Bottom of the lowest band, from local energies, in a hexagonal lattice with space group P6₃

A particle in the infinite continuum has H = −∇² + V, where

V = −0.1 C₁ + 0.2 C₂ + 0.1 C₃
C₁ = [sin x − sin y − sin(x − y)] sin z
C₂ = [sin x − sin y − sin(x − y)] cos z
C₃ = [sin(2x − y) − sin(x − 2y) − sin(x + y)] sin z

The coordinates are the phases bᵢ·r of the cell's reciprocal basis, so ∇² = ∂x² + ∂x∂y + ∂y² + 0.5∂z², with energies in units of ħ²b₁²/2m. Reciprocal vectors G = (h, j, l) have integer entries, and |G|² = h² + hj + j² + 0.5l². Bound the least energy E₀, which is measured from V's mean.

Bounds are rounded outwards (lower ones down, upper ones up). Percentages come from the printed numbers.

Term by term V ≥ −(0.1×3 + 0.2×3 + 0.1×3) = −1.2, and subdividing the cell proves V ≥ v = −0.581. To improve on E₀ ≥ −0.581, write H = (∇ + ∇S)†·(∇ + ∇S) + ε, with S real and periodic. Here ε = V + ∇²S − |∇S|² is the local energy of exp(−S). The first term is nonnegative and annihilates exp(−S), so min ε ≤ E₀ ≤ max ε (Barta).

Build S from C₁, C₂ and C₃. Each symmetrized wave C below has −∇²C = tC, so its coefficient in ∇Cᵢ·∇Cⱼ is that in CᵢCⱼ times (tᵢ + tⱼ − t)/2.

wave | t | size at most
C₁ | 1.5 | 3
C₂ | 1.5 | 3
C₃ | 3.5 | 3
C₄ = cos x + cos y + cos(x − y) | 1 | 3
C₅ = cos 2z | 2 | 1
C₆ = sin 2z | 2 | 1
C₇ = cos(2x − y) + cos(x − 2y) + cos(x + y) | 3 | 3
C₈ = [cos x + cos y + cos(x − y)] cos 2z | 3 | 3
C₉ = [cos x + cos y + cos(x − y)] sin 2z | 3 | 3
C₁₀ = cos 2x + cos 2y + cos(2x − 2y) | 4 | 3
C₁₁ = [cos(2x − y) + cos(x − 2y) + cos(x + y)] cos 2z | 5 | 3
C₁₂ = [cos(2x − y) + cos(x − 2y) + cos(x + y)] sin 2z | 5 | 3
C₁₃ = [cos 2x + cos 2y + cos(2x − 2y)] cos 2z | 6 | 3
C₁₄ = [cos 2x + cos 2y + cos(2x − 2y)] sin 2z | 6 | 3
C₁₅ = cos(3x − y) + cos(2x − 3y) + cos(x + 2y) | 7 | 3
C₁₆ = cos(3x − 2y) + cos(2x + y) + cos(x − 3y) | 7 | 3
C₁₇ = cos 3x + cos 3y + cos(3x − 3y) | 9 | 3
C₁₈ = [cos(3x − y) + cos(2x − 3y) + cos(x + 2y)] cos 2z | 9 | 3
C₁₉ = [cos(3x − y) + cos(2x − 3y) + cos(x + 2y)] sin 2z | 9 | 3
C₂₀ = [cos(3x − 2y) + cos(2x + y) + cos(x − 3y)] cos 2z | 9 | 3
C₂₁ = [cos(3x − 2y) + cos(2x + y) + cos(x − 3y)] sin 2z | 9 | 3
C₂₂ = [cos 3x + cos 3y + cos(3x − 3y)] cos 2z | 11 | 3
C₂₃ = cos(4x − 2y) + cos(2x − 4y) + cos(2x + 2y) | 12 | 3
C₂₄ = [cos(4x − 2y) + cos(2x − 4y) + cos(2x + 2y)] cos 2z | 14 | 3

C₁² = 3/4 − (1/2) C₄ − (3/4) C₅ + (1/2) C₇ + (1/2) C₈ − (1/4) C₁₀ − (1/2) C₁₁ + (1/4) C₁₃, so |∇C₁|² = 9/8 − (1/2) C₄ − (3/8) C₅ + (1/8) C₁₀ + (1/2) C₁₁ − (3/8) C₁₃
C₁C₂ = (3/4) C₆ − (1/2) C₉ + (1/2) C₁₂ − (1/4) C₁₄, so ∇C₁·∇C₂ = (3/8) C₆ − (1/2) C₁₂ + (3/8) C₁₄
C₁C₃ = −(1/4) C₁₅ + (1/4) C₁₆ + (1/4) C₁₈ − (1/4) C₂₀, so ∇C₁·∇C₃ = (1/4) C₁₅ − (1/4) C₁₆ − (1/2) C₁₈ + (1/2) C₂₀
C₂² = 3/4 − (1/2) C₄ + (3/4) C₅ + (1/2) C₇ − (1/2) C₈ − (1/4) C₁₀ + (1/2) C₁₁ − (1/4) C₁₃, so |∇C₂|² = 9/8 − (1/2) C₄ + (3/8) C₅ + (1/8) C₁₀ − (1/2) C₁₁ + (3/8) C₁₃
C₂C₃ = −(1/4) C₁₉ + (1/4) C₂₁, so ∇C₂·∇C₃ = (1/2) C₁₉ − (1/2) C₂₁
C₃² = 3/4 − (3/4) C₅ − (1/2) C₇ + (1/2) C₁₁ + (1/2) C₁₇ − (1/2) C₂₂ − (1/4) C₂₃ + (1/4) C₂₄, so |∇C₃|² = 21/8 − (15/8) C₅ − C₇ + (1/2) C₁₁ − (1/2) C₁₇ + C₂₂ + (5/8) C₂₃ − (7/8) C₂₄

For S = s₁C₁ + s₂C₂ + s₃C₃, ε has mean −1.125 s₁² − 1.125 s₂² − 2.625 s₃², and its terms include C₁ times −0.1 − 1.5 s₁, C₂ times 0.2 − 1.5 s₂ and C₃ times 0.1 − 3.5 s₃.

The coefficients −1/15, 2/15 and 1/35 would make ∇²S cancel V. Tuned for a term-by-term estimate, S = −0.067 C₁ + 0.13 C₂ + 0.028 C₃ gives
ε = −0.026120625 + 0.0005 C₁ + 0.005 C₂ + 0.002 C₃ + 0.0106945 C₄ − 0.003184125 C₅ + 0.0065325 C₆ + 0.000784 C₇ − 0.002673625 C₁₀ + 0.0058135 C₁₁ − 0.00871 C₁₂ − 0.004654125 C₁₃ + 0.0065325 C₁₄ + 0.000938 C₁₅ − 0.000938 C₁₆ + 0.000392 C₁₇ − 0.001876 C₁₈ − 0.00364 C₁₉ + 0.001876 C₂₀ + 0.00364 C₂₁ − 0.000784 C₂₂ − 0.00049 C₂₃ + 0.000686 C₂₄.
The waves add up to at most 0.19759 in size, so E₀ ≥ −0.2238.

Tuned for the true minimum, S = −0.064 C₁ + 0.13 C₂ + 0.027 C₃ gives
ε = −0.025534125 − 0.004 C₁ + 0.005 C₂ + 0.0055 C₃ + 0.010498 C₄ − 0.003434625 C₅ + 0.00624 C₆ + 0.000729 C₇ − 0.0026245 C₁₀ + 0.0060375 C₁₁ − 0.00832 C₁₂ − 0.0048015 C₁₃ + 0.00624 C₁₄ + 0.000864 C₁₅ − 0.000864 C₁₆ + 0.0003645 C₁₇ − 0.001728 C₁₈ − 0.00351 C₁₉ + 0.001728 C₂₀ + 0.00351 C₂₁ − 0.000729 C₂₂ − 0.000455625 C₂₃ + 0.000637875 C₂₄.
Subdivision proves −0.0868 ≤ ε ≤ 0.017 everywhere.

Since min ε is concave in S, it can be maximized numerically, and then proved by subdivision. The listed waves join S in order of their terms' sizes in the last ε above. The shortfall is measured from the upper end of −0.02750 ≤ E₀ ≤ −0.02749, which Ritz's method and a Schur complement give in 472 fully symmetric functions (the ground state is positive, so it has that symmetry).

waves in S | rounded coefficients of C₁, C₂, C₃ | E₀ ≥ | relative shortfall | time
C₁, C₂ and C₃ | −0.064, 0.12, 0.026 | −0.0837 | 204% | 0.1 s
+ C₄, C₁₂ | −0.066, 0.12, 0.026 | −0.0638 | 132% | 0.6 s
+ C₁₁, C₁₃, C₁₄ | −0.066, 0.13, 0.027 | −0.0478 | 74% | 0.6 s
+ C₆, C₁₀, C₁₈, C₁₉, C₂₁ | −0.066, 0.13, 0.028 | −0.0350 | 27% | 0.6 s
+ C₅, C₇, C₈, C₉, C₁₅, C₁₆, C₁₇, C₂₀, C₂₂, C₂₃, C₂₄ | −0.066, 0.13, 0.028 | −0.0312 | 13% | 0.8 s

Add one wave to C₁, C₂ and C₃ and optimize again, for six of the 21 others. C₄ with a rounded coefficient of 0.021 gives E₀ ≥ −0.0638 (removing 35% of the shortfall), C₁₁ with 0.0033 gives −0.0790 (8.4%), C₁₂ with −0.0036 gives −0.0722 (20%), C₁₃ with −0.00099 gives −0.0787 (8.9%), C₁₄ with 0.0018 gives −0.0680 (28%) and C₁₉ with −0.00074 gives −0.0789 (8.5%).

Second-order perturbation theory gives −0.1²×(3/4)/1.5 − 0.2²×(3/4)/1.5 − 0.1²×(3/4)/3.5 ≈ −0.02714, which is provably too high, by about 1.3% of |E₀|.